Density-matrix bounds for H₂PCHO as it twists about C–P, (6e, 6o)

The model geometry is C1, with these bond lengths in Å: C–O 1.20; C–P 1.87; C–H1 1.12; P–H2 1.42; P–H3 1.42. Angles: O–C–P 125°, H1–C–P 114°, H2–P–C 95°, H3–P–C 96°. Dihedrals: O–C–P–H2 133°, H3–P–C–O 37°, H1–C–P–H2 −51°. From there the two halves turn rigidly about C–P, until the dihedral O–C–P–H2 is θ = 0°, 30°, 60°, 90°, 120°, 150° and 180°. At each point H is the Coulomb Hamiltonian of 6 electrons in the 6 natural orbitals of a singlet CASSCF/def2-SVP solution, with 13 inner orbitals kept full. This finite model is defined by its integrals in double precision, and its lower bounds say nothing about the continuum.

Orbitals at 120° (main atomic weights):
1: σ(C–H1); H1 1s 38%, C 2s 29%, C 2p 27%
2: σ(C–P); C 2p 44%, P 3p 37%
3: π(C–O); O 2p 63%, C 2p 37%
4: π*(C–O); C 2p 60%, O 2p 37%
5: σ*(C–P); P 3p 36%, C 2s 26%, C 2p 14%
6: σ*(C–H1); H1 1s 40%, C 2p 37%

E(θ) is H's lowest singlet eigenvalue, in millihartree (mEh) from −454.983 hartree. The correlation energy will mean its depth below the restricted Hartree–Fock solution of H that is reached from Φ, the closed-shell determinant of these orbitals with most weight in that state. How do the lower bounds hold up along this path, and do MP2 or coupled cluster fall below them?

Energy bounds are rounded outwards (lower ones down, upper ones up), and MP2, CCSD and CCSD(T) energies towards E. The bounds' gaps, and the percentages that follow, come from the printed numbers.

⟨H⟩ is linear in the one- and two-electron density matrices (the moments), so its minimum under conditions that every state obeys is a lower bound, here certified in interval arithmetic. The minimizing moments are called the optimum. With annihilators a, occupations n = a†a and their total N, ⟨B†B⟩ ≥ 0 for any linear combination B of monomials aa (D), a†a† (Q) or a†a (G). For aaa (T1) or a†aa (T2), the three-electron terms cancel in ⟨B†B + BB†⟩ ≥ 0. The moments are spin-invariant, and obey the sum rules ⟨X(N − 6)⟩ = ⟨XS_z⟩ = 0 for X = 1 or a†a.

Full CI gives the trial state Ψ, which is numerically exact, so the gaps below are the lower bounds' own slack.
θ | natural occupations | weight of Φ | correlation energy | E ≤
0° | 1.98 1.98 1.92 0.08 0.02 0.02 | 0.94 | 76.3 | −74.759
30° | 1.98 1.98 1.92 0.09 0.02 0.02 | 0.94 | 77.3 | −72.254
60° | 1.98 1.98 1.92 0.09 0.02 0.02 | 0.94 | 77.4 | −71.744
90° | 1.98 1.98 1.92 0.08 0.02 0.02 | 0.94 | 76.5 | −74.215
120° | 1.98 1.98 1.92 0.08 0.02 0.02 | 0.94 | 75.6 | −76.238
150° | 1.98 1.98 1.92 0.08 0.02 0.02 | 0.94 | 75.6 | −75.790
180° | 1.98 1.98 1.92 0.08 0.02 0.02 | 0.94 | 76.3 | −74.008

Lower bounds, with each gap as a share of the correlation energy:
θ | DQ | DQG | DQG+T1 | DQG+T1+T2
0° | −220.0 (190%) | −80.10 (7.0%) | −75.507 (0.98%) | −74.846 (0.11%)
30° | −218.0 (189%) | −77.70 (7.0%) | −73.015 (0.98%) | −72.343 (0.12%)
60° | −217.6 (188%) | −77.21 (7.1%) | −72.508 (0.99%) | −71.833 (0.11%)
90° | −219.6 (190%) | −79.58 (7.0%) | −74.966 (0.98%) | −74.303 (0.12%)
120° | −221.2 (192%) | −81.51 (7.0%) | −76.978 (0.98%) | −76.324 (0.11%)
150° | −220.7 (192%) | −81.08 (7.0%) | −76.532 (0.98%) | −75.877 (0.12%)
180° | −219.4 (191%) | −79.37 (7.0%) | −74.760 (0.99%) | −74.096 (0.12%)
mean seconds | 0.1 | 0.2 | 0.5 | 2.6

Next is the DQG optimum, uncertified. An eigenvalue is the least value of a condition's mean square over B with coefficients of norm 1 (– if above −10⁻⁵).
θ | DQG gap | largest difference from Ψ's occupations | T1 eigenvalue | T2 eigenvalue | gap closed by T1
0° | 5.341 | 0.0048 | −0.0041 | −0.0068 | 86%
30° | 5.446 | 0.0049 | −0.0042 | −0.0068 | 86%
60° | 5.466 | 0.0049 | −0.0042 | −0.0068 | 86%
90° | 5.365 | 0.0049 | −0.0041 | −0.0068 | 86%
120° | 5.272 | 0.0048 | −0.0041 | −0.0067 | 86%
150° | 5.29 | 0.0048 | −0.0041 | −0.0068 | 86%
180° | 5.362 | 0.0048 | −0.0042 | −0.0068 | 86%

At 60°, where the DQG gap is largest in mEh, Ψ has the leading weights |222000⟩ 0.936, |220200⟩ 0.040, |202020⟩ 0.0045 (digits are occupations of that point's natural orbitals, in order). The DQG optimum violates T2, for example on orbitals 1 [σ(C–H1)], 3 [π(C–O)], 4 [π*(C–O)] and 5 [σ*(C–P, C–H1)]. Take B₁ = a†₅↓a₄↑a₁↑ and B₂ = a†₄↓a₄↑a₃↑ (braces are anticommutators).
rounded mean of | Ψ | DQG
{B₁†, B₁} = n₁↑n₄↑(1−n₅↓) + (1−n₁↑)(1−n₄↑)n₅↓ = n₅↓ + n₁↑n₄↑ − n₁↑n₅↓ − n₄↑n₅↓ | 0.0436 | 0.0416
{B₂†, B₂} = n₃↑n₄↑(1−n₄↓) + (1−n₃↑)(1−n₄↑)n₄↓ | 0.0012 | 0.0002
{B₁†, B₂} = −[n₄↑ + (1−n₄↑)]a†₁↑a†₄↓a₅↓a₃↑ = −a†₁↑a†₄↓a₅↓a₃↑ | −0.0047 | −0.0080
In the last column the cross term's size exceeds the Cauchy–Schwarz limit √(0.0416×0.0002) = 0.0029. For B = B₁ + 4B₂, ⟨B†B + BB†⟩ = 0.0416 + 16×0.0002 − 8×0.0080 = −0.0192, against 0.0252 in Ψ. Alone, this 2×2 block gives E ≥ −77.02, closing 3.5% of the gap.

That optimum also violates T1, for example on orbitals 1 [σ(C–H1)], 3 [π(C–O)] and 4 [π*(C–O)]. For B = a₄↓a₃↑a₁↑, {B†, B} = n₁↑n₃↑n₄↓ + (1−n₁↑)(1−n₃↑)(1−n₄↓) = 1 − n₁↑ − n₃↑ − n₄↓ + n₁↑n₃↑ + n₁↑n₄↓ + n₃↑n₄↓ has the mean 0.0007 in Ψ, but −0.0014 in that optimum. Alone, this inequality gives E ≥ −77.07, closing 2.6% of the gap.

At 120°, Ψ has the leading weights |222000⟩ 0.939, |220200⟩ 0.037, |202020⟩ 0.0046. The DQG optimum violates T2, for example on orbitals 1 [σ(C–H1)], 3 [π(C–O)], 4 [π*(C–O)] and 5 [σ*(C–P)]. Take B₁ = a†₅↓a₄↑a₁↑ and B₂ = a†₄↓a₄↑a₃↑.
rounded mean of | Ψ | DQG
{B₁†, B₁} = n₁↑n₄↑(1−n₅↓) + (1−n₁↑)(1−n₄↑)n₅↓ = n₅↓ + n₁↑n₄↑ − n₁↑n₅↓ − n₄↑n₅↓ | 0.0411 | 0.0392
{B₂†, B₂} = n₃↑n₄↑(1−n₄↓) + (1−n₃↑)(1−n₄↑)n₄↓ | 0.0011 | 0.0002
{B₁†, B₂} = −[n₄↑ + (1−n₄↑)]a†₁↑a†₄↓a₅↓a₃↑ = −a†₁↑a†₄↓a₅↓a₃↑ | 0.0044 | 0.0076
In the last column the cross term's size exceeds the Cauchy–Schwarz limit √(0.0392×0.0002) = 0.0028. For B = B₁ − 4B₂, ⟨B†B + BB†⟩ = 0.0392 + 16×0.0002 − 8×0.0076 = −0.0184, against 0.0235 in Ψ. Alone, this 2×2 block gives E ≥ −81.31, closing 3.8% of the gap.

That optimum also violates T1, for example on orbitals 1 [σ(C–H1)], 3 [π(C–O)] and 4 [π*(C–O)]. For B = a₄↓a₃↑a₁↑, {B†, B} = n₁↑n₃↑n₄↓ + (1−n₁↑)(1−n₃↑)(1−n₄↓) = 1 − n₁↑ − n₃↑ − n₄↓ + n₁↑n₃↑ + n₁↑n₄↓ + n₃↑n₄↓ has the mean 0.0007 in Ψ, but −0.0013 in that optimum. Alone, this inequality gives E ≥ −81.39, closing 2.3% of the gap.

At 180°, Ψ has the leading weights |222000⟩ 0.938, |220200⟩ 0.038, |202020⟩ 0.0044. The DQG optimum violates T2, for example on orbitals 1 [σ(C–H1)], 3 [π(C–O)], 4 [π*(C–O)] and 5 [σ*(C–P, C–H1)]. Take B₁ = a†₅↓a₄↑a₁↑ and B₂ = a†₄↓a₄↑a₃↑.
rounded mean of | Ψ | DQG
{B₁†, B₁} = n₁↑n₄↑(1−n₅↓) + (1−n₁↑)(1−n₄↑)n₅↓ = n₅↓ + n₁↑n₄↑ − n₁↑n₅↓ − n₄↑n₅↓ | 0.0422 | 0.0402
{B₂†, B₂} = n₃↑n₄↑(1−n₄↓) + (1−n₃↑)(1−n₄↑)n₄↓ | 0.0011 | 0.0002
{B₁†, B₂} = −[n₄↑ + (1−n₄↑)]a†₁↑a†₄↓a₅↓a₃↑ = −a†₁↑a†₄↓a₅↓a₃↑ | −0.0046 | −0.0079
In the last column the cross term's size exceeds the Cauchy–Schwarz limit √(0.0402×0.0002) = 0.0028. For B = B₁ + 4B₂, ⟨B†B + BB†⟩ = 0.0402 + 16×0.0002 − 8×0.0079 = −0.0198, against 0.0230 in Ψ. Alone, this 2×2 block, the better of two tried, gives E ≥ −79.15, closing 4.1% of the gap.

MP2, CCSD (iterated from the CISD amplitudes) and CCSD(T) are floating-point values for the same H, on the restricted Hartree–Fock solution that Φ relaxes to.
θ | HOMO–LUMO gap (hartree) | MP2 | CCSD | CCSD(T)
0° | 0.77 | −49.3 | −74.47 | −74.673
30° | 0.77 | −46.3 | −71.96 | −72.167
60° | 0.76 | −45.8 | −71.45 | −71.656
90° | 0.77 | −48.7 | −73.92 | −74.128
120° | 0.78 | −51.2 | −75.94 | −76.152
150° | 0.78 | −50.8 | −75.49 | −75.704
180° | 0.77 | −48.6 | −73.71 | −73.921
All the values shown lie above the upper bounds, and so above E.

One point's lower bound and another's upper bound enclose E(60°) − E(120°), which the trial energies put at 4.494.
conditions | at least | at most | width over that
DQG | −77.21 − (−76.238) = −0.972 | −71.744 − (−81.51) = 9.766 | 239%
DQG+T1 | −72.508 − (−76.238) = 3.73 | −71.744 − (−76.978) = 5.234 | 33%
DQG+T1+T2 | −71.833 − (−76.238) = 4.405 | −71.744 − (−76.324) = 4.58 | 3.9%
DQG+T1+T2 proves that 120° is the lowest of these points in this orbital space, whereas DQG+T1 cannot rule out 150°.